Temple's bound for LiHe₂H₆¹²⁺ as a piece of the square lattice

Nuclei 1–9, of charges 2, 1, 1, 1, 3, 1, 1, 1, 2, are fixed in the xy plane at (0,1), (1,1), (2,0), (2,1), (3,1), (4,1), (4,2), (5,1) and (6,1), in units of 0.8. An electron in ℝ³, at distances r₁, …, r₉ from them, has H = −½Δ − 2/r₁ − 1/r₂ − 1/r₃ − 1/r₄ − 3/r₅ − 1/r₆ − 1/r₇ − 1/r₈ − 2/r₉ in atomic units. We enclose its ground energy E from a trial function's mean ⟨H⟩ and variance σ².

Bounds are rounded outwards (lower ones down, upper ones up), and gaps come from the printed numbers. Each basis's ⟨H⟩ and Eckart's numerator are rounded up, and ρ and Eckart's denominator down.

The point group C₂h makes the sites within {1,9}, {2,8}, {3,7} and {4,6} equivalent. The distances, which the sums use unrounded, are
site | to 1,9 | to 2,8 | to 3,7 | to 4,6 | to 5 | others' charge/distance, summed | ⟨H⟩ in its 1s orbital
1 | 4.8 | 0.8, 4 | 1.79, 3.30 | 1.6, 3.2 | 2.4 | 4.97 | −6.83
2 | 0.8, 4 | 3.2 | 1.13, 2.53 | 0.8, 2.4 | 1.6 | 8.13 | −6.85
3 | 1.79, 3.30 | 1.13, 2.53 | 2.26 | 0.8, 1.79 | 1.13 | 7.91 | −7.01
4 | 1.6, 3.2 | 0.8, 2.4 | 0.8, 1.79 | 1.6 | 0.8 | 9.73 | −7.70
5 | 2.4 (×2) | 1.6 (×2) | 1.13 (×2) | 0.8 (×2) | – | 7.18 | −11.6

The ground state has no node, so the group leaves it unchanged, and all trial functions below are invariant too. If ρ is at most the next level of that symmetry, then ⟨(H−E)(H−ρ)⟩ ≥ 0, so E ≥ ⟨H⟩ − σ²/(ρ − ⟨H⟩) once ⟨H⟩ < ρ. Birman–Schwinger with N Sturmian shells on each of the 9 sites and a bounded tail certifies these floors under the first three such levels:
N | lowest | second | third | time
2 | −20.2 | −16.2 | −13.5 | 90 ms
4 | −13.8 | −9.70 | −8.96 | 70 ms
6 | −12.4 | −8.48 | −7.49 | 0.2 s
8 | −12.0 | −8.13 | −6.95 | 0.6 s
11 | −11.79 | −8.000 | −6.691 | 4.3 s
So take ρ = −8.

As a first trial function u, add up
−e^(−rᵢ²) + e^(−8rᵢ²) for i = 4,6;
4e^(−r₅²) + 10e^(−8r₅²).
With T = −½Δ and V = T − H, normalized u has ⟨T⟩ = 4.72, ⟨V⟩ = 15.97, ‖Tu‖² = 65.8, 2⟨Tu,Vu⟩ = 229.1 and ⟨V²⟩ = 321.0. So ⟨H⟩ is in [−11.26, −11.25] and σ² = ‖Hu‖² − ⟨H⟩² ≈ 65.8 − 229.1 + 321.0 − 126.6, from unrounded integrals, is at most 31.2, which gives E ≥ −11.26 − 31.2/3.25 ≥ −20.9.

Now give each site Gaussians with exponents 0.2×2.5ʲ, j = 0–31 for s, 1–10 for p, 1–6 for d and 2–4 for f, and keep their combinations of that symmetry; the interval integrals take 59 s. Temple uses the Ritz vector, and Lehmann's bound is Temple's maximized over the basis, which grows in j or in angular momentum, whichever gives the smaller σ². The split is the percentage of σ² within 0.04 of a site, from 0.04 to 0.4, and beyond 0.4 (uncertified).
basis | size | ⟨H⟩ | σ² ≤ | split | Temple | Lehmann | its gap/(−E)
s, j≤3 | 20 | −11.26 | 21.1 | 38/54/8 | −17.8 | −13.9 | 23%
s, j≤6 | 35 | −11.67 | 15.6 | 86/13/1 | −16.0 | −13.0 | 11%
s, j≤10 | 55 | −11.689 | 3.24 | 95/3/2 | −12.57 | −12.14 | 3.9%
s, j≤15 | 80 | −11.689 | 0.466 | 70/16/14 | −11.82 | −11.80 | 0.95%
s, j≤20 | 105 | −11.6899 | 0.177 | 22/41/37 | −11.738 | −11.733 | 0.37%
sp, j≤20 | 185 | −11.6959 | 0.0638 | 53/24/23 | −11.714 | −11.712 | 0.14%
spd, j≤20 | 275 | −11.69690 | 0.0333 | 98/1/1 | −11.7060 | −11.7056 | 0.074%
spd, j≤25 | 300 | −11.696901 | 0.00386 | 87/5/8 | −11.69795 | −11.69790 | 0.0085%
spd, j≤31 | 330 | −11.696901 | 0.000748 | 34/27/39 | −11.69711 | −11.69708 | 0.0015%
spdf, j≤31 | 378 | −11.696905 | 0.000536 | 47/22/31 | −11.69705 | −11.69703 | 0.0011%
In the last row Temple's bound is 0.000536/3.70 ≈ 0.00014 under ⟨H⟩, and beats the Sturmian floor −11.79.

Raising the top exponent from 1.8×10⁷ to 1.8×10⁹ divides σ² by 8.6 and lifts Temple's bound by 0.0081, while the unrounded ⟨H⟩ moves by less than 10⁻⁹. A missing cusp costs variance in proportion to (charge × ψ)² at the site. The best ψ has |ψ| = 0.0091 at {1,9}, |ψ| = 0.058 at {2,8}, |ψ| = 0.16 at {3,7}, |ψ| = 0.45 at {4,6} and |ψ| = 2.9 at {5}, which, counting every site, predicts shares of <1%, <1%, <1%, 1% and 99%; within 0.04 of the sites, the row spd, j≤20 has <1%, <1%, <1%, 1% and 99%. In the row s, j≤6, Lehmann's vector cuts Temple's error, measured from −11.696905, 3.3-fold although only 38% of it is the wanted state; 59% is the last row's second Ritz state, at −7.95.

Leaving out some of the 378 functions moves the two unrounded bounds as follows:
left out | ⟨H⟩ rises by | Lehmann falls by
j>10 | 6.1×10⁻⁵ | 0.35
exponents up to 0.5 | 2.2×10⁻⁵ | 5.3×10⁻⁵
p | 0.00022 | 0.0030
d | 0.00051 | 0.0037
f | 3.5×10⁻⁶ | 4.7×10⁻⁵
those on {1,9} | 4.8×10⁻⁶ | 1.4×10⁻⁵
those on {2,8} | 6.6×10⁻⁵ | 0.00033
those on {3,7} | 0.00068 | 0.0055
those on {4,6} | 0.0046 | 0.036
those on {5} | 0.37 | 0.33

The second level's floor from N = 2, −16.2, is under E itself and can't serve as ρ. With ρ = −9.7 from N = 4, Temple's last gap would be 0.00027 in place of 0.00014. Ignoring symmetry, ρ couldn't exceed the first excited level, about −8.67 (uncertified), which would widen the gap at least 1.2-fold. Lehmann's method with two levels under ρ = −6.7 gives E ≥ −11.69700. Its floor for the second level of this symmetry, with the second Ritz value, puts that level in [−7.94589, −7.94577], which is [3.75101, 3.75123] above E. By Eckart's inequality, at most (⟨H⟩ − E)/(ρ − E) ≤ 9.5×10⁻⁵/3.69 ≤ 2.6×10⁻⁵ of the last Ritz vector's squared norm lies outside the true state. Altogether −11.697 ≤ E ≤ −11.696905.